Limits on short-range order in an alloy on the honeycomb lattice

The infinite honeycomb lattice consists of the integer points (x, y) with x − y not divisible by 3, with metric R² = x² + xy + y². A fraction θ of the sites hold solute atoms (n = 1), and the rest host atoms (n = 0). Each symmetry class of pairs has a mean P = ⟨nᵢnⱼ⟩ and a Warren–Cowley parameter α = (P − θ²)/(θ − θ²).

class | R² | example | pairs per site
1 | 1 | (1,0) to (0,1) | 3/2
3 | 4 | (−1,0) to (1,0) | 3/2
4 | 7 | (−2,0) to (0,1) | 3
5 | 9 | (−2,0) to (1,0) | 3

Bound α₅ from both sides, over all arrangements with (θ, α₁, α₃, α₄) = (1/5, −0.15, 0.05, 0.1), (1/5, −0.25, −0.25, 0.15), (1/4, 0.2, −0.2, 0.4), (1/5, 0.7, 0.5, 0.25) or (1/5, 0.2, 0.1, −0.25).

An inequality that holds in every state of a small cluster can be averaged over all the cluster's symmetry images. That makes it a linear constraint on the moments (θ, P₁, P₃, P₄, P₅) in any configuration, periodic or not. Below, a, b, c, … are the values on a cluster's sites, in order, and brackets give the classes of their pairs. Coexisting domains of periodic structures attain any weighted mean of their moments.

For (1/5, −0.15, 0.05, 0.1), P = (1 + 4α)/25.
Trivially P₁ ≥ 0, so α₁ ≥ −1/4. Let I be the pure host, with moments (0, 0, 0, 0, 0). Let II be solute atoms only at (2,−3), (0,−1), (4,0), (8,0), (−6,1), (0,1), (2,1), (3,2), (−2,3), (3,4), (1,6), (1,8), with periods (5,5), (−5,10) (50-site 5×5 cell), with moments (6/25, 0, 4/25, 0, 0). The mixture (1/6) I + (5/6) II attains it.
On the pair a (1,0), b (0,1) [in class 1], L₁ = ⟨a(1−b)⟩ = θ − P₁ ≥ 0.
P₁ = θ − L₁ ≤ 1/5, so α₁ ≤ 1. Let III be the pure solute, with moments (1, 1, 1, 1, 1). The mixture (4/5) I + (1/5) III attains it.

Now fix α₁ = −0.15, so that P₁ = 2/125.
Trivially P₃ ≥ 0, so α₃ ≥ −1/4. Let IV be solute atoms only at (−2,−3), (2,−3), (−3,−2), (2,−2), (3,−1), (4,−1), (−2,0), (1,0), (0,1), (5,1), (−3,2), (3,2), (−1,3), (4,3), (−1,4), (5,4), (0,5), (1,5), with periods (9,0), (0,9) (54-site 3√3×3√3 cell), with moments (1/3, 2/27, 0, 5/27, 1/18). Let V be solute atoms only where x − y ≡ 1 mod 3 (2-site cell), with moments (1/2, 0, 0, 0, 1/2). The mixture (66/125) I + (27/125) IV + (32/125) V attains it.
On (−1,0), (1,0) [in class 3], L₂ = ⟨b(1−a)⟩ = θ − P₃ ≥ 0.
P₃ = θ − L₂ ≤ 1/5, so α₃ ≤ 1. Let VI be solute atoms only at (0,1), (2,1), with periods (2,2), (−2,4) (8-site 2×2 cell), with moments (1/4, 0, 1/4, 0, 0). The mixture (31/125) I + (92/125) VI + (2/125) III attains it.

Now fix α₃ = 0.05, so that P₁ = 2/125 and P₃ = 6/125.
Trivially P₄ ≥ 0, so α₄ ≥ −1/4. Let VII be solute atoms only at (0,−1), (1,−1), (−1,0), (1,0), (−1,1), (0,1), with periods (3,3), (−3,6) (18-site 3×3 cell), with moments (1/3, 2/9, 1/9, 0, 0). The mixture (223/500) I + (1/4) II + (9/125) VII + (29/125) V attains it.
On the 4-site cluster a (1,0), b (2,0), c (3,1), d (0,2) [ab in class 1; ad, bc in a further class 2, with R² = 3; bd in 3; ac, cd in 4], the integer N = a+b−c+d has ⟨N⟩ = 2θ and ⟨N²⟩ = 4θ + 2P₁ + 2P₃ − 4P₄, so N(N−1) ≥ 0 gives L₃ = θ + P₁ + P₃ − 2P₄ ≥ 0.
P₄ = (θ + P₁ + P₃ − L₃)/2 ≤ 33/250, so α₄ ≤ 23/40. Let VIII be solute atoms only where 2x + 7y ≡ 1, 2, 10, 13, 26, 29 mod 36 (24-site cell), with moments (1/4, 0, 0, 1/8, 0). Let IX be solute atoms only where x − y ≡ 1, 5 mod 9 (6-site cell), with moments (1/3, 0, 1/9, 2/9, 0). Let X be solute atoms only at (1,0), (5,0), (0,1), (5,1), (0,5), (1,5), with periods (3,3), (−3,6) (18-site 3×3 cell), with moments (1/3, 1/9, 0, 2/9, 0). The mixture (49/125) I + (4/125) VIII + (54/125) IX + (18/125) X attains it.

Now fix α₄ = 0.1, so that P₁ = 2/125, P₃ = 6/125 and P₄ = 7/125.
Trivially P₅ ≥ 0, so α₅ ≥ −1/4. Let XI be solute atoms only where x − y ≡ 1, 8 mod 15 (10-site cell), with moments (1/5, 0, 0, 0, 0). The mixture (231/1000) I + (37/100) XI + (3/40) II + (63/250) IX + (9/125) VII attains it.
On a (0,−1), b (−1,0), c (1,0), d (2,0), e (0,1), f (0,2) [ab, cd, ce, ef in 1; ac, be, cf, de in 2; ae, bc, df in 3; ad, bf in 4; af, bd in 5], N = c+d+e+f−a−b has ⟨N⟩ = 2θ and ⟨N²⟩ = 6θ + 8P₁ − 2P₃ − 4P₄ − 4P₅, so N(N−1) ≥ 0 gives L₄ = 2θ + 4P₁ − P₃ − 2P₄ − 2P₅ ≥ 0.
P₅ = (2θ + 4P₁ − P₃ − 2P₄ − L₄)/2 ≤ 19/125, so α₅ ≤ 7/10. Let XII be solute atoms only at (0,−1), (2,0), (0,1), (1,3), with periods (3,−3), (3,3) (12-site cell), with moments (1/3, 0, 1/9, 1/6, 1/9). Let XIII be solute atoms only where 4x − y ≡ 1, 2, 4, 11 mod 12 (8-site cell), with moments (1/2, 1/6, 1/3, 1/3, 1/3). The mixture (69/125) I + (18/125) XII + (26/125) V + (12/125) XIII attains it. These bounds on α₅ span 76% of a lone pair's range, −1/4 to 1.

For (1/5, −0.25, −0.25, 0.15), P = (1 + 4α)/25, so P₁ = 0, P₃ = 0 and P₄ = 8/125.
Trivially P₅ ≥ 0, so α₅ ≥ −1/4. The mixture (16/125) I + (9/25) XI + (64/125) VIII attains it.
On a (1,0), b (2,0), c (0,1), d (3,1), e (0,2), f (1,3) [ab, ac, ce in 1; ae, bc, bd, ef in 2; be, df in 3; ad, bf, cf, de in 4; af, cd in 5], N = a+b+c−d+e−f has ⟨N⟩ = 2θ and ⟨N²⟩ = 6θ + 6P₁ + 4P₃ − 8P₄ − 4P₅, so N(N−1) ≥ 0 gives L₅ = 2θ + 3P₁ + 2P₃ − 4P₄ − 2P₅ ≥ 0.
P₅ = (2θ + 3P₁ + 2P₃ − 4P₄ − L₅)/2 ≤ 9/125, so α₅ ≤ 1/5. The mixture (43/125) I + (64/125) VIII + (18/125) V attains it. These bounds on α₅ span 36% of a lone pair's range, −1/4 to 1.

For (1/4, 0.2, −0.2, 0.4), P = (1 + 3α)/16, so P₁ = 1/10, P₃ = 1/40 and P₄ = 11/80.
On a (0,1), b (3,1), c (0,2), d (0,4) [ac in 1; cd in 3; bc in 4; ab, ad, bd in 5], N = a+b−c+d has ⟨N⟩ = 2θ and ⟨N²⟩ = 4θ − 2P₁ − 2P₃ − 2P₄ + 6P₅, so N(N−1) ≥ 0 gives L₆ = θ − P₁ − P₃ − P₄ + 3P₅ ≥ 0.
P₅ = (P₁ + P₃ + P₄ + L₆ − θ)/3 ≥ 1/240, so α₅ ≥ −14/45. Let XIV be solute atoms only at (0,−2), (2,−2), (0,−1), (1,−1), (−2,0), (−1,0), (1,0), (2,0), (−1,1), (0,1), (−2,2), (0,2), with periods (4,4), (−4,8) (32-site 4×4 cell), with moments (3/8, 1/4, 3/16, 1/8, 1/16). The mixture (31/120) I + (3/160) IX + (9/16) X + (3/32) VII + (1/15) XIV attains it.
On a (2,−2), b (3,−2), c (0,−1), d (1,−1), e (3,−1), f (−1,0), g (2,0), k (−1,1), l (0,1), m (2,1), o (0,2), p (1,2), add these lines, whose means follow the arrows:
  2(a + b + c + d + e + f + g + k + l + m + o + p) → 24θ
  3(ab + be + cf + fk + mp + op) → 18P₁
  4(ag + cl + de + dk + go + lm) → 24P₃
  −3(af + bc + bm + ep + fo + kp) − 4(al + cg + dm + do + el + gk) → −42P₄
  −2(ak + am + ce + co + eo + km) − 4(bl + dp + fg) → −24P₅
  2(ae + bd + bg + ck + df + fl + gp + lp + mo) − 2(dg + dl + gl) − 4(ac + em + ko) → 0, in class 2
  2(ao + cm + ek) − 2(bf + bp + fp) → 0, in a further class 6, with R² = 12
Over 2¹² states the least sum is 0, so L₇ = 4θ + 3P₁ + 4P₃ − 7P₄ − 4P₅ ≥ 0.
P₅ = (4θ + 3P₁ + 4P₃ − 7P₄ − L₇)/4 ≤ 7/64, so α₅ ≤ 1/4. Let XV be solute atoms only where 7x − y ≡ 1, 2, 7, 11, 19, 23, 28, 29, 34, 41 mod 45 (30-site cell), with moments (1/3, 4/45, 1/45, 19/90, 2/45). Let XVI be solute atoms only at (1,−1), (1,0), (5,0), (0,1), (2,1), (3,1), (0,2), (1,3), (0,5), with periods (3,3), (−3,6) (18-site 3×3 cell), with moments (1/2, 5/27, 5/27, 10/27, 1/6). Let XVII be solute atoms only where x − y ≡ 1, 2 mod 6 (4-site cell), with moments (1/2, 1/3, 0, 1/3, 1/6). The mixture (11/24) I + (1/8) XV + (29/300) V + (3/25) XVI + (1/5) XVII only reaches 161/675. These bounds on α₅ span 42% of a lone pair's range, −1/3 to 1.

For (1/5, 0.7, 0.5, 0.25), P = (1 + 4α)/25, so P₁ = 19/125, P₃ = 3/25 and P₄ = 2/25.
On (−1,0), (1,0), (2,0) [bc in 1; ab in 3; ac in 5], (a−b+c)(a−b+c−1) ≥ 0 gives L₈ = θ − P₁ − P₃ + P₅ ≥ 0.
P₅ = P₁ + P₃ + L₈ − θ ≥ 9/125, so α₅ ≥ 1/5. Let XVIII be solute atoms only where x − y ≡ 1, 2, 4, 5 mod 12 (8-site cell), with moments (1/2, 5/12, 1/4, 1/4, 1/6). The mixture (137/250) I + (6/125) VI + (63/250) VII + (12/125) XVIII + (7/125) III attains it.
On the sites of L₇, add:
  2(a + b + c + d + e + f + g + k + l + m + o + p) → 24θ
  −(ad + cd + eg + gm + kl + lo) − 4(ab + be + cf + fk + mp + op) → −30P₁
  −2(ag + cl + de + dk + go + lm) → −12P₃
  4(af + bc + bm + ep + fo + kp) + 2(al + cg + dm + do + el + gk) → 36P₄
  −2(ak + am + bl + ce + co + dp + eo + fg + km) → −18P₅
  3(ae + ck + mo) + bd + bg + df + fl + gp + lp − (dg + dl + gl) − 4(ac + em + ko) → 0, in class 2
  2(ao + cm + ek) − 2(bf + bp + fp) → 0, in class 6
Over 2¹² states the least sum is 0, so L₉ = 4θ − 5P₁ − 2P₃ + 6P₄ − 3P₅ ≥ 0.
P₅ = (4θ − 5P₁ − 2P₃ + 6P₄ − L₉)/3 ≤ 7/75, so α₅ ≤ 1/3. Let XIX be solute atoms only where y ≡ 0, 1 mod 4 (8-site cell), with moments (1/2, 1/3, 1/6, 1/6, 1/3). Let XX be solute atoms only at (0,−4), (0,−1), (1,−1), (−1,0), (1,0), (2,0), (4,0), (−1,1), (0,1), (2,1), (3,1), (5,1), with periods (3,3), (6,−6) (24-site cell), with moments (1/2, 13/36, 11/36, 1/6, 7/36). The mixture (3/5) I + (3/25) VII + (6/125) XIX + (24/125) XX + (1/25) III attains it. These bounds on α₅ span 11% of a lone pair's range, −1/4 to 1. They rule out α₅ = 0.

For (1/5, 0.2, 0.1, −0.25), P = (1 + 4α)/25, so P₁ = 9/125, P₃ = 7/125 and P₄ = 0.
Trivially P₅ ≥ 0, so α₅ ≥ −1/4. The mixture (241/1000) I + (31/100) XI + (1/8) II + (81/250) VII attains it.
On a cluster of 16 sites, optimized weights (not listed), checked on all 2¹⁶ states, give L₁₀ = 43θ − 45P₁ − 31P₃ + 87P₄ − 43P₅ ≥ 0.
P₅ = (43θ − 45P₁ − 31P₃ + 87P₄ − L₁₀)/43 ≤ 453/5375, so α₅ ≤ 119/430. Let XXI be solute atoms only at (0,−1), (1,−1), (−1,0), (1,0), (0,1), (1,2), with periods (3,3), (−3,6) (18-site 3×3 cell), with moments (1/3, 4/27, 4/27, 0, 1/18). The mixture (231/500) I + (27/100) XXI + (18/125) VII + (31/250) V only reaches 37/160. These bounds on α₅ span 42% of a lone pair's range, −1/4 to 1.

The searches whose results were kept took 1 s.